Free energy of a sixteen-vertex model on the square lattice

Each edge of the infinite square lattice is empty (0) or carries a bond (1). A vertex has Boltzmann weight 1 with no bond; 2 with one bond; 3 with two bonds in line or four bonds; and is otherwise forbidden. Bound κ = lim Z^(1/N), where Z sums these weights on a rectangle of N vertices, with the outgoing edges free. The free energy per vertex is −kT ln κ.

Bounds are rounded outwards (lower ones down, upper ones up). Gaps and percentages come from the printed numbers.

Let λₙ and μₙ be the growth factors of Z per row on an open strip and on a cylinder, with rows of n vertices. Building Z column by column instead uses a matrix S that is symmetric, because the weights are mirror symmetric. Rayleigh's principle for S, with half of a strip as trial vector, gives κ^(n−m) ≥ λₙ/λₘ for even m < n, and tr Sⁿ gives κⁿ ≤ μₙ for even n (Calkin–Wilf).

Each growth factor is the top eigenvalue of a transfer matrix T, in which a row stands for the n edges that lead to the next. Rows equivalent under spatial symmetry form one class. Entry (i, j) sums the weights of all rows of class j that can follow one of class i. Rows that are forbidden, or that nothing can follow, are left out.

With no vertices a row is one free edge, so λ₀ = 2.
Strip of 1, on 0, 1: T = [8 2; 2 6], so λ₁ = 7 + √5 ≈ 9.2361.
Strip of 2, on 00, 01, 11: T = [34 12 4; 6 28 6; 4 12 18] has the characteristic factor x³ − 80x² + 1908x − 13520, so λ₂ ≈ 42.804.
Cylinder of 2, joined both ways round, on 00, 01, 11: T = [18 4 4; 2 16 6; 4 12 18] has the characteristic factor x³ − 52x² + 804x − 3680, so μ₂ ≈ 27.934.
Strip of 3, on 000, 001, 010, 011, 101, 111: T = [144 52 18 24 4 8; 26 106 12 26 18 12; 18 24 102 36 8 12; 12 26 18 84 12 18; 4 36 8 24 72 18; 8 24 12 36 18 54] maps (58, 34, 32, 24, 21, 20) to (11516, 6738, 6396, 4784, 4160, 3986), so 4160/21 ≤ λ₃ ≤ 6396/32. Numerically, λ₃ ≈ 198.73.
Cylinder of 3, on 000, 001, 011, 111: T = [76 30 12 8; 10 62 20 12; 4 20 60 18; 8 36 54 54] maps (28, 20, 20, 33) to (3232, 2316, 2306, 3806), so 2306/20 ≤ μ₃ ≤ 2316/20. Numerically, μ₃ ≈ 115.47.
Strip of 4, on 0000, 0001, 0010, 0011, 0101, 0110, 0111, 1001, 1011, 1111: T = [610 220 156 104 24 36 48 20 16 16; 110 452 64 86 62 24 52 78 48 24; 78 64 468 102 102 54 72 8 28 24; 52 86 102 322 48 36 78 12 78 36; 12 62 102 48 322 36 78 36 78 36; 36 48 108 72 72 306 108 16 48 36; 24 52 72 78 78 54 252 24 72 54; 20 156 16 24 72 16 48 306 108 36; 8 48 28 78 78 24 72 54 252 54; 16 48 48 72 72 36 108 36 108 162] maps (46, 27, 26, 19, 16, 18, 15, 16, 12, 13) to (42504, 24902, 23882, 17666, 14740, 16708, 13812, 14824, 11224, 12046), so 23882/26 ≤ λ₄ ≤ 11224/12. Numerically, λ₄ ≈ 923.66.
Cylinder of 4, on 0000, 0001, 0011, 0101, 0111, 1111: T = [322 168 80 8 32 16; 42 272 76 38 52 24; 20 76 202 24 84 36; 4 76 48 178 84 36; 8 52 84 42 216 54; 16 96 144 72 216 162] maps (17, 11, 9, 8, 9, 15) to (8634, 5522, 4482, 4056, 4554, 7574), so 4482/9 ≤ μ₄ ≤ 8634/17. Numerically, μ₄ ≈ 503.73.

Each eigenvalue lies between a Rayleigh quotient and the largest ratio (Tv)ᵢ/vᵢ of a positive vector (Collatz–Wielandt), and what follows uses those enclosures unrounded, or the exact values. The table skips some odd n, takes the best m, and gives the least gap so far in ln κ over the estimated entropy, Δ ≈ 0.74 per vertex.
n | m | κ ≥ | κ ≤ | gap/Δ | time
1 | 0 | 4.6180 | – | – | <0.01 s
2 | 0 | 4.6262 | 5.2853 | 18% | <0.01 s
3 | 2 | 4.6427 | – | 18% | <0.01 s
4 | 2 | 4.6453 | 4.7375 | 2.7% | <0.01 s
5 | 4 | 4.6511 | – | 2.5% | <0.01 s
6 | 4 | 4.6522 | 4.6714 | 0.56% | <0.01 s
8 | 6 | 4.6549 | 4.6600 | 0.15% | <0.01 s
10 | 8 | 4.6560 | 4.6576 | 0.046% | 0.01 s
12 | 10 | 4.65647 | 4.65699 | 0.015% | 0.04 s
14 | 12 | 4.65664 | 4.65683 | 0.0055% | 0.2 s
16 | 14 | 4.656712 | 4.656776 | 0.0019% | 0.8 s

In ln κ, the row n = 4 lies 0.33% of Δ below the best lower bound and 2.3% above the best upper one, whereas the naive λ₄^(1/4) = 5.513 lies 23% above the upper.

Altogether 1.538309 ≤ ln κ ≤ 1.538324. Averaging each vertex weight independently, like Pauling, gives κ ≈ 4 × 18/16 = 4.5000, whose logarithm lies 4.6% of Δ below the lower bound.